6 repelling beads joined by 10 springs

Classical beads a to f move in a plane. Each of the springs ab, ad, ae, af, bc, bf, cd, cf, de, df has the energy r²/2, and each of the 15 pairs of beads adds 1/r², r being their distance. Springs can cross. Enclose the lowest energy E₀.

Bounds are rounded outwards (lower ones down, upper ones up), the best c down, and energies in other dimensions up. Unless stated otherwise, gaps come from the printed bounds.

For any w > 0, 1/r² ≥ m(w) − wr²/2 with m = √(2w), and equality at w = 2/r⁴. Giving each pair a weight w leaves Σ m(w) plus a quadratic form in the positions, with the matrix Ω = L − L(w), where L is the springs' graph Laplacian and L(w) that of the weights. So Ω ⪰ 0 proves E₀ ≥ Σ m(w).

Equal weights. The degrees are 4, 3, 3, 4, 2, 4, and det(λ − L) = λ(λ − 4)(λ² − 7λ + 9)(λ² − 9λ + 19). Its lowest nonzero root, 1.6972, must cover the eigenvalue 6w of L(w), so w = 0.2828 (rounded down) and E₀ ≥ 11.28.

Paths. There are 10, 5 pairs at graph distances D = 1, 2. Try w = c/D⁴. By Cauchy–Schwarz a pair's r² is at most D times the sum of r² along a shortest path, so it loads each spring there by c/D³, shared equally among such paths. The loads, divided by c, are
ab cd: 1 + (5/3)/8 = 1.2083
ae de: 1 + (3/2)/8 = 1.1875
af df: 1 + (5/6)/8 = 1.1042
ad bc: 1 + (2/3)/8 = 1.0833
bf cf: 1 + (1/3)/8 = 1.0417
Loads up to 1 keep Ω ⪰ 0, so c ≈ 0.8276. The unrounded c gives m ≈ 1.2865, 0.3216 and E₀ ≥ 14.47. Testing Ω directly allows c = 0.8632, for 14.78.

Free weights. E is convex in the Gram matrix of the beads, so its minimum in 5 dimensions is easy to find, and its unrounded distances give the best w, here rounded down.
pairs | D | r | w | m | r in 2D
ab cd | 1 | 1.302 | 0.695 | 1.1790 | 1.51
ad | 1 | 1.204 | 0.95 | 1.3784 | 1.32
ae de | 1 | 1.261 | 0.79 | 1.2570 | 1.27
af df | 1 | 1.222 | 0.897 | 1.3394 | 1.05
bc | 1 | 1.266 | 0.778 | 1.2474 | 1.47
bf cf | 1 | 1.181 | 1.02 | 1.4283 | 1.01
ac bd | 2 | 1.795 | 0.192 | 0.6197 | 2.05
be ce | 2 | 2.454 | 0.0551 | 0.3320 | 2.69
ef | 2 | 2.107 | 0.101 | 0.4494 | 1.90
Ω has the diagonal 0.476, 0.26, 0.26, 0.476, 0.209, 0.065, and exact elimination finds only the positive pivots 0.476, 0.06, 0.03, 0.02, 0.002. So E₀ ≥ 15.38. Weights of 14 digits (<0.01 s) give 15.40, and with the best of 150 descents in 2D,
15.40 ≤ E₀ ≤ 15.93.

Relative to the upper bound, the gap is 29% with equal weights, 9.2% with paths, 7.2% with the best c and 3.3% with free weights. The relaxed optimum spans 3 dimensions (numerically), with Σx² = 4.29, 1.53, 0.574 along its principal axes. The trial has Σx² = 5.12, 1.96. Of the gap, from unrounded values, 0.4% is the quadratic form Ω, and the tangents lose 99.6%, led by the rows of bf (28.8%), af (22.7%) and ab (19.6%). The best energies found in 1D (21.03) and in 3D (15.41) obey the same bound.